Bounds on the magnetization curve of the spin-1 Heisenberg antiferromagnet on a five-coordinated tetragonal net, J = (1, 1/3, 1/4)

Spins 1 sit on an infinite five-coordinated tetragonal net. Its 3D cell has eight sites (A1 to A8), and A5(−1,0,−2) is A5 shifted by (−1,0,−2) cells. Each cell's 20 bonds form three symmetry classes:
class 1, J₁ = 1: A1–A4, A2–A5(−1,0,−2), A3–A6(0,1,−2), A7–A8(1,−1,0) (making dimers)
class 2, J₂ = 1/3: A1–A2, A1–A3, A2–A8, A3–A8, A4–A5, A4–A6, A5–A7, A6–A7 (making squares)
class 3, J₃ = 1/4: A1–A1(0,0,1), A2–A2(0,0,1), A3–A3(0,0,1), A4–A4(0,0,1), A5–A5(0,0,1), A6–A6(0,0,1), A7–A7(0,0,1), A8–A8(0,0,1) (making chains)
H = Σ J Sᵢ·Sⱼ − h Σ Sᶻᵢ counts each bond once, with ħ = 1. Bound the ground-state energy per site e at every h ≥ 0, and the field h* at which all spins become polarized.

Decimal bounds and ranges are rounded outwards (lower ends down, upper ends up). Gaps and the trial energy's size come from the rounded bounds.

Let c₁, c₂, c₃ be the mean of ⟨S·S⟩ over each class, and m that of ⟨Sᶻ⟩. Then e = (1/2)c₁ + (1/3)c₂ + (1/4)c₃ − hm. A piece with total spin T has Tᶻ ≤ T, so any rising line under its levels, plotted against T, is an operator inequality in Tᶻ. Averaged over the piece's symmetry copies, it holds for these means in any state. S₁, S₂, … are a piece's spins as listed, and a sum of spins shares its letter with its quantum number.

The bond A1–A4 has levels −2, −1, 1 at T = 0, 1, 2, so c₁ ≥ max[−2, 2m − 2, 4m − 3].
The bond A1–A2 likewise gives c₂ ≥ max[−2, 2m − 2, 4m − 3].
The bond A1–A1(0,0,1) likewise gives c₃ ≥ max[−2, 2m − 2, 4m − 3].
(a) On the five-arm star {A1, A2, A3, A4, A1(0,0,1), A1(0,0,−1)}, K = S₂+…+S₆ and T = S₁+K give S₁·K = (1/2)T(T+1) − (1/2)K(K+1) − 1. Its lowest level for each T is −2, −3, −4, −5, −6, −1, 5 at T = 0, 1, 2, 3, 4, 5, 6, and Tᶻ averages to 6m. So
  c₁ + 2c₂ + 2c₃ ≥ max[−6, 30m − 26, 36m − 31].
(b) On the square {A1, A2(0,0,1), A2, A1(0,0,1)} (opposite corners first), K = S₁+S₂, L = S₃+S₄ and T = K+L give K·L = (1/2)T(T+1) − (1/2)L(L+1) − (1/2)K(K+1). Its lowest level for each T is −6, −5, −3, 0, 4 at T = 0, 1, 2, 3, 4, and Tᶻ averages to 4m. So
  2c₂ + 2c₃ ≥ max[−6, 4m − 6, 8m − 7, 12m − 9, 16m − 12].
(c) The square {A1, A8, A2, A3} (opposite corners first) has the levels of (b), and Tᶻ averages to 4m. So
  4c₂ ≥ max[−6, 4m − 6, 8m − 7, 12m − 9, 16m − 12].
(d) The square {A1, A4(0,0,1), A4, A1(0,0,1)} (opposite corners first) has the levels of (b), and Tᶻ averages to 4m. So
  2c₁ + 2c₃ ≥ max[−6, 4m − 6, 8m − 7, 12m − 9, 16m − 12].

Minimizing e under these, with c₁ ≤ 1, c₂ ≤ 1, c₃ ≤ 1 and |m| ≤ 1, gives a broken line:
h | optimal c₁, c₂, c₃ | optimal m | e ≥
0 to 5/6 | −2, −3/2, −1/2 | 0 | −13/8
5/6 to 13/6 | −3/2, −5/4, −1 | 1/4 | −17/12 − (1/4)h
13/6 to 7/2 | −1, −3/4, −1/2 | 1/2 | −7/8 − (1/2)h
7/2 to 13/3 | 0, 0, 0 | 3/4 | −(3/4)h
above 13/3 | 1, 1, 1 | 1 | 13/12 − h
As e is concave in h, and its slope is at least −1, only the corners need proof, each by a positive combination of the inequalities:
  h = 0: e = (3/8)c₁ + (1/8)(c₁ + 2c₂ + 2c₃) + (1/12)c₂ ≥ −3/4 − 3/4 − 1/8 = −13/8
  h = 5/6: e = (3/8)(c₁ − 2m) + (1/8)(c₁ + 2c₂ + 2c₃) + (1/12)(c₂ − m) ≥ −3/4 − 3/4 − 1/8 = −13/8
  h = 13/6: e = (1/4)(c₁ − 2m) + (1/3)(c₂ − 2m) + (1/4)(c₁ + c₃ − 4m) ≥ −1/2 − 7/12 − 7/8 = −47/24
  h = 7/2: e = (1/4)(c₁ − 4m) + (1/3)(c₂ − 3m) + (1/4)(c₁ + c₃ − 6m) ≥ −3/4 − 3/4 − 9/8 = −21/8
  h = 13/3: e = (1/2)(c₁ − 4m) + (1/3)(c₂ − 4m) + (1/4)(c₃ − 4m) ≥ −3/2 − 1 − 3/4 = −13/4

Trial states give upper bounds. In the cone state the spins have azimuth 0° at A1, 180° at A2, 180° at A3, 180° at A4, 0° at A5, 0° at A6, 180° at A7, 0° at A8, advancing by 0°, 0° and 180° per cell along the axes, and one polar angle θ. So e ≤ −(13/12) sin²θ + (13/12) cos²θ − h cos θ, which is least at cos θ = (3/13)h, up to 1.
State 1 has all spins up: c₁ = 1, c₂ = 1, c₃ = 1 and m = 1, so e ≤ 13/12 − h.

The pieces are added one at a time below. Gaps are relative to 1.083, the size of the trial energy at h = 0. The last column is what the inequalities allow once e is at most the trial energy, before that is rounded.
h | e ≥ from bonds | with (a) | with (b) | with (c) | with (d) | e ≤ | gap | m over its saturated value
0 | −2.167 | −1.667 | −1.667 | −1.625 | −1.625 | −1.083 (cone) | 50% | ≤ 0.41
1 | −2.167 | −1.700 | −1.692 | −1.671 | −1.667 | −1.198 (cone) | 43% | ≤ 0.58
2 | −2.167 | −2.100 | −1.992 | −1.971 | −1.917 | −1.544 (cone) | 34% | ≤ 0.73
3 | −2.584 | −2.584 | −2.459 | −2.438 | −2.375 | −2.121 (cone) | 23% | 0.22 to 0.85
4 | −3.084 | −3.084 | −3.000 | −3.000 | −3.000 | −2.929 (cone) | 6.6% | 0.60 to 0.97

Above h = 13/3 the lower bound equals the polarized state's energy, so h* ≤ 13/3 < 4.334. The cone is lower than that state up to h = 13/3. So h* = 13/3 exactly.